Three-index conditions on a few orbitals: triplet SiCO, (8e, 8o)

The model geometry, chosen for the triplet, is linear, with these bond lengths in Å: C–O 1.16; Si–C 1.82. H is the Coulomb Hamiltonian of 8 electrons in the 8 natural orbitals of a ³A₂ CASSCF/def2-SVP solution, with 10 inner orbitals (8 a₁, 1 b₁, 1 b₂) kept full. This finite model is defined by its integrals in double precision, and its lower bounds say nothing about the continuum.

Orbitals (C2v labels; main atomic weights):
1 (a₁): σ(C–O); O 2p 63%, C 2p 26%
2 (b₁), 3 (b₂): π(C–O); O 2p 68%, C 2p 30%
4 (b₁), 5 (b₂): mixed π; Si 3p 74%, C 2p 14%
6 (b₁), 7 (b₂): π*(C–O, Si–C); C 2p 49%, Si 3p 19%, non-valence 14%
8 (a₁): σ*(C–O); C 2p 28%, C 2s 25%, O 2p 19%, non-valence 12%

The determinant Φ with occupations |22211000⟩ and unpaired spins up lies at −401.4051 hartree. E is H's lowest triplet eigenvalue, in millihartree (mEh) from there, and −E will be called the correlation energy. On which orbitals must T1 and T2′ be imposed to mend the DQG lower bound?

Energy bounds are rounded outwards (lower ones down, upper ones up). The gaps and percentages that follow come from the printed numbers.

⟨H⟩ is linear in the one- and two-electron density matrices (the moments), so its minimum under conditions that every state obeys is a lower bound, here certified in interval arithmetic. The minimizing moments are called the optimum. With annihilators a, occupations n = a†a and their total N, ⟨B†B⟩ ≥ 0 for any linear combination B of monomials aa (D), a†a† (Q) or a†a (G). For aaa (T1) or a†aa (T2), the three-electron terms cancel in ⟨B†B + BB†⟩ ≥ 0. T2′ is ⟨B†B + CC†⟩ ≥ 0, where C is of type a†aa and B adds single annihilators to it. With S_z = S = 1, the sum rules are ⟨X(N↑ − 5)⟩ = ⟨X(N↓ − 3)⟩ = ⟨XS₊⟩ = 0 for X = 1 or a†a.

Full CI (604 ³A₂ functions) gives a state Ψ with the leading weights |22211000⟩ 0.944, |21111110⟩ 0.0092, |20211200⟩ 0.0065, |22011020⟩ 0.0065, |11211101⟩ 0.0054, |12111011⟩ 0.0054 and occupations 1.980, 1.957, 1.957, 1.004, 1.004, 0.040, 0.040, 0.021. Ψ proves E ≤ −127.772 and is numerically exact, so a lower bound's gap to that is its own slack. DQG gives E ≥ −133.29 in 0.5 s, a gap of 5.518 mEh, or 4.3% of the correlation energy.

Restricted to k orbitals, T1 and T2′ are matrices with one row for each operator, or C(2k,3) + 2k C(2k,2) + 2k rows. The DQG optimum, with (uncertified) occupations 1.978, 1.951, 1.951, 1.005, 1.005, 0.045, 0.045, 0.022, violates them by over 10⁻⁵ on 1 of the 28 pairs, 16 of the 56 triples and 50 of the 70 quadruples of orbitals. An eigenvalue is the least value of a condition's mean square over B with coefficients of norm 1. Each line below adds the conditions on one of the most violated sets to DQG, or on all sets of a size at once, as separate matrices.
orbitals | rows | lowest eigenvalue | E ≥ | DQG gap closed
{1,8} | 32 | −0.00033 | −133.29 | 0%
{1,2,8} | 116 | −0.00081 | −133.25 | 0.7%
{1,3,8} | 116 | −0.00081 | −133.25 | 0.7%
{1,6,8} | 116 | −0.00080 | −133.26 | 0.5%
{2,3,6,7} | 288 | −0.0022 | −133.27 | 0.4%
{1,4,6,8} | 288 | −0.0017 | −133.21 | 1.4%
{1,5,7,8} | 288 | −0.0017 | −133.21 | 1.4%
{4,5,6,7} | 288 | −0.0013 | −133.09 | 3.6%
all pairs | 896 | – | −133.29 | 0%
all triples | 6496 | – | −133.15 | 2.5%

Now grow the best of those quadruples, 4, 5 [mixed π] and 6, 7 [π*(C–O, Si–C)], by adding each time the orbital that exposes the lowest eigenvalue. The DQG optimum violates T1 on the set. Take B₁ = a₇↑a₆↑a₅↓, B₂ = a₇↓a₇↑a₆↑, B₃ = a₇↓a₅↑a₄↑ and B₄ = a₅↓a₅↑a₄↑, with {B₁†, B₃} = {B₂†, B₄} = 0 (braces are anticommutators).
rounded mean of | Ψ | DQG
{B₁†, B₁} = n₅↓n₆↑n₇↑ + (1−n₅↓)(1−n₆↑)(1−n₇↑) = 1 − n₅↓ − n₆↑ − n₇↑ + n₅↓n₆↑ + n₅↓n₇↑ + n₆↑n₇↑ | 0.9566 | 0.9513
{B₂†, B₂} = n₆↑n₇↑n₇↓ + (1−n₆↑)(1−n₇↑)(1−n₇↓) | 0.9535 | 0.9487
{B₃†, B₃} = n₄↑n₅↑n₇↓ + (1−n₄↑)(1−n₅↑)(1−n₇↓) | 0.0180 | 0.0202
{B₄†, B₄} = n₄↑n₅↑n₅↓ + (1−n₄↑)(1−n₅↑)(1−n₅↓) | 0.0079 | 0.0101
{B₁†, B₂} = [n₆↑n₇↑ − (1−n₆↑)(1−n₇↑)]a†₅↓a₇↓ = −(1 − n₆↑ − n₇↑)a†₅↓a₇↓ | −0.0029 | −0.0038
{B₁†, B₄} = [n₅↓ + (1−n₅↓)]a†₆↑a†₇↑a₅↑a₄↑ = a†₆↑a†₇↑a₅↑a₄↑ | −0.0413 | −0.0593
{B₂†, B₃} = [n₇↓ + (1−n₇↓)]a†₆↑a†₇↑a₅↑a₄↑ = a†₆↑a†₇↑a₅↑a₄↑ | −0.0413 | −0.0593
{B₃†, B₄} = [n₄↑n₅↑ − (1−n₄↑)(1−n₅↑)]a†₇↓a₅↓ = −(1 − n₄↑ − n₅↑)a†₇↓a₅↓ | 0.0096 | 0.0116
For B = B₁ − B₂ − 10B₃ + 15B₄, the last column gives ⟨B†B + BB†⟩ = 0.9513 + 0.9487 + 100×0.0202 + 225×0.0101 + 2×0.0038 − 30×0.0593 − 20×0.0593 − 300×0.0116 = −0.2449, against 0.5484 in Ψ.
The DQG optimum violates T2′ on the set. Take B₁ = a†₅↑a₆↑a₅↓, B₂ = a†₅↑a₇↓a₆↑, B₃ = a†₇↑a₇↓a₄↑ and B₄ = a†₇↑a₅↓a₄↑, with {B₁†, B₃} = {B₂†, B₄} = 0.
rounded mean of | Ψ | DQG
{B₁†, B₁} = (1−n₅↑)n₅↓n₆↑ + n₅↑(1−n₅↓)(1−n₆↑) = n₅↑ − n₅↑n₅↓ − n₅↑n₆↑ + n₅↓n₆↑ | 0.9707 | 0.9659
{B₂†, B₂} = (1−n₅↑)n₆↑n₇↓ + n₅↑(1−n₆↑)(1−n₇↓) | 0.9629 | 0.9593
{B₃†, B₃} = n₄↑(1−n₇↑)n₇↓ + (1−n₄↑)n₇↑(1−n₇↓) | 0.0109 | 0.0132
{B₄†, B₄} = n₄↑n₅↓(1−n₇↑) + (1−n₄↑)(1−n₅↓)n₇↑ | 0.0055 | 0.0072
{B₁†, B₂} = −[(1−n₅↑)n₆↑ − n₅↑(1−n₆↑)]a†₅↓a₇↓ = (n₅↑ − n₆↑)a†₅↓a₇↓ | 0.0073 | 0.0087
{B₁†, B₄} = [n₅↓ + (1−n₅↓)]a†₆↑a†₇↑a₅↑a₄↑ = a†₆↑a†₇↑a₅↑a₄↑ | −0.0413 | −0.0593
{B₂†, B₃} = −[n₇↓ + (1−n₇↓)]a†₆↑a†₇↑a₅↑a₄↑ = −a†₆↑a†₇↑a₅↑a₄↑ | 0.0413 | 0.0593
{B₃†, B₄} = [n₄↑(1−n₇↑) − (1−n₄↑)n₇↑]a†₇↓a₅↓ = (n₄↑ − n₇↑)a†₇↓a₅↓ | 0.0052 | 0.0067
For B = B₁ + B₂ − 11B₃ + 17B₄, the last column gives ⟨B†B + BB†⟩ = 0.9659 + 0.9593 + 121×0.0132 + 289×0.0072 + 2×0.0087 − 34×0.0593 − 22×0.0593 − 374×0.0067 = −0.2060, against 0.5990 in Ψ. With 288 rows on {4,5,6,7} (0.5 s), E ≥ −133.09: 3.6% of the DQG gap is closed.

Adding orbital 1, 2, 3 or 8 would expose an eigenvalue of −0.00015, −0.0010, −0.0010 or −0.00011, so 2 [π(C–O)] is next. The previous optimum violates T1 on the enlarged set. Take B₁ = a₄↑a₂↓a₂↑, B₂ = a₆↑a₄↑a₂↓ and B₃ = a₆↑a₄↓a₄↑.
rounded mean of | Ψ | optimum
{B₁†, B₁} = n₂↑n₂↓n₄↑ + (1−n₂↑)(1−n₂↓)(1−n₄↑) = 1 − n₂↑ − n₂↓ − n₄↑ + n₂↑n₂↓ + n₂↑n₄↑ + n₂↓n₄↑ | 0.96411 | 0.95974
{B₂†, B₂} = n₂↓n₄↑n₆↑ + (1−n₂↓)(1−n₄↑)(1−n₆↑) | 0.00842 | 0.00885
{B₃†, B₃} = n₄↑n₄↓n₆↑ + (1−n₄↑)(1−n₄↓)(1−n₆↑) | 0.00273 | 0.00318
{B₁†, B₂} = [n₂↓n₄↑ − (1−n₂↓)(1−n₄↑)]a†₂↑a₆↑ = −(1 − n₂↓ − n₄↑)a†₂↑a₆↑ | 0.01504 | 0.01611
{B₁†, B₃} = [n₄↑ + (1−n₄↑)]a†₂↑a†₂↓a₆↑a₄↓ = a†₂↑a†₂↓a₆↑a₄↓ | 0.04901 | 0.05425
{B₂†, B₃} = −[n₄↑n₆↑ − (1−n₄↑)(1−n₆↑)]a†₂↓a₄↓ = (1 − n₄↑ − n₆↑)a†₂↓a₄↓ | −0.00009 | −0.00065
For B = B₁ − 3B₂ − 15B₃, the last column gives ⟨B†B + BB†⟩ = 0.95974 + 9×0.00885 + 225×0.00318 − 6×0.01611 − 30×0.05425 − 90×0.00065 = −0.02777, against 0.08550 in Ψ. With 580 rows on {2,4,5,6,7} (0.9 s), E ≥ −132.93: 6.5% of the DQG gap is closed.

Adding orbital 1, 3 or 8 would expose an eigenvalue of −0.00050, −0.0028 or −0.00044, so 3 [π(C–O)] is next. The previous optimum violates T1 on the enlarged set. Take B₁ = a₅↑a₄↑a₃↑, B₂ = a₇↑a₄↑a₃↑, B₃ = a₇↑a₆↑a₃↑ and B₄ = a₇↑a₆↑a₅↑.
rounded mean of | Ψ | optimum
{B₁†, B₁} = n₃↑n₄↑n₅↑ + (1−n₃↑)(1−n₄↑)(1−n₅↑) = 1 − n₃↑ − n₄↑ − n₅↑ + n₃↑n₄↑ + n₃↑n₅↑ + n₄↑n₅↑ | 0.97513 | 0.97143
{B₂†, B₂} = n₃↑n₄↑n₇↑ + (1−n₃↑)(1−n₄↑)(1−n₇↑) | 0.00297 | 0.00347
{B₃†, B₃} = n₃↑n₆↑n₇↑ + (1−n₃↑)(1−n₆↑)(1−n₇↑) | 0.00246 | 0.00322
{B₄†, B₄} = n₅↑n₆↑n₇↑ + (1−n₅↑)(1−n₆↑)(1−n₇↑) | 0.00212 | 0.00186
{B₁†, B₂} = [n₃↑n₄↑ − (1−n₃↑)(1−n₄↑)]a†₅↑a₇↑ = −(1 − n₃↑ − n₄↑)a†₅↑a₇↑ | −0.01072 | −0.00786
{B₁†, B₃} = [n₃↑ + (1−n₃↑)]a†₄↑a†₅↑a₇↑a₆↑ = a†₄↑a†₅↑a₇↑a₆↑ | −0.04131 | −0.05246
{B₁†, B₄} = [n₅↑ + (1−n₅↑)]a†₃↑a†₄↑a₇↑a₆↑ = a†₃↑a†₄↑a₇↑a₆↑ | −0.01171 | −0.01169
{B₂†, B₃} = [n₃↑n₇↑ − (1−n₃↑)(1−n₇↑)]a†₄↑a₆↑ = −(1 − n₃↑ − n₇↑)a†₄↑a₆↑ | 0.00029 | −0.00011
{B₂†, B₄} = [n₇↑ + (1−n₇↑)]a†₃↑a†₄↑a₆↑a₅↑ = a†₃↑a†₄↑a₆↑a₅↑ | 0.00037 | 0.00045
{B₃†, B₄} = [n₆↑n₇↑ − (1−n₆↑)(1−n₇↑)]a†₃↑a₅↑ = −(1 − n₆↑ − n₇↑)a†₃↑a₅↑ | 0.00109 | 0.00151
For B = B₁ + 4B₂ + 18B₃ − 9B₄, the last column gives ⟨B†B + BB†⟩ = 0.97143 + 16×0.00347 + 324×0.00322 + 81×0.00186 − 8×0.00786 − 36×0.05246 + 18×0.01169 − 144×0.00011 − 72×0.00045 − 324×0.00151 = −0.05761, against 0.29123 in Ψ.
The previous optimum violates T2′ on the enlarged set. Take B₁ = a†₄↓a₅↑a₃↑, B₂ = a†₃↓a₆↑a₃↑ and B₃ = a†₂↓a₇↑a₃↑.
rounded mean of | Ψ | optimum
{B₁†, B₁} = n₃↑(1−n₄↓)n₅↑ + (1−n₃↑)n₄↓(1−n₅↑) = n₄↓ − n₃↑n₄↓ + n₃↑n₅↑ − n₄↓n₅↑ | 0.97153 | 0.96673
{B₂†, B₂} = n₃↑(1−n₃↓)n₆↑ + (1−n₃↑)n₃↓(1−n₆↑) | 0.01202 | 0.01258
{B₃†, B₃} = (1−n₂↓)n₃↑n₇↑ + n₂↓(1−n₃↑)(1−n₇↑) | 0.00147 | 0.00080
{B₁†, B₂} = −[n₃↑ + (1−n₃↑)]a†₃↓a†₅↑a₆↑a₄↓ = −a†₃↓a†₅↑a₆↑a₄↓ | −0.00225 | −0.00454
{B₁†, B₃} = −[n₃↑ + (1−n₃↑)]a†₂↓a†₅↑a₇↑a₄↓ = −a†₂↓a†₅↑a₇↑a₄↓ | 0.02155 | 0.02468
{B₂†, B₃} = −[n₃↑ + (1−n₃↑)]a†₂↓a†₆↑a₇↑a₃↓ = −a†₂↓a†₆↑a₇↑a₃↓ | −0.00163 | −0.00232
For B = B₁ − 5B₂ − 30B₃, the last column gives ⟨B†B + BB†⟩ = 0.96673 + 25×0.01258 + 900×0.00080 + 10×0.00454 − 60×0.02468 − 300×0.00232 = −0.13017, against 0.83553 in Ψ. With 1,024 rows on {2,3,4,5,6,7} (2.2 s), E ≥ −132.33: 17% of the DQG gap is closed.

Adding orbital 1 or 8 would expose an eigenvalue of −0.00058 or −0.00084, so 8 [σ*(C–O)] is next. With 1,652 rows on {2,3,4,5,6,7,8} (3.0 s), E ≥ −132.07: 22% of the DQG gap is closed.

Orbital 1 [σ(C–O)] comes last. With 2,496 rows on {1,2,3,4,5,6,7,8} (6.6 s), E ≥ −128.298: 90% of the DQG gap is closed, and 0.526 mEh (0.41% of the correlation energy) is left.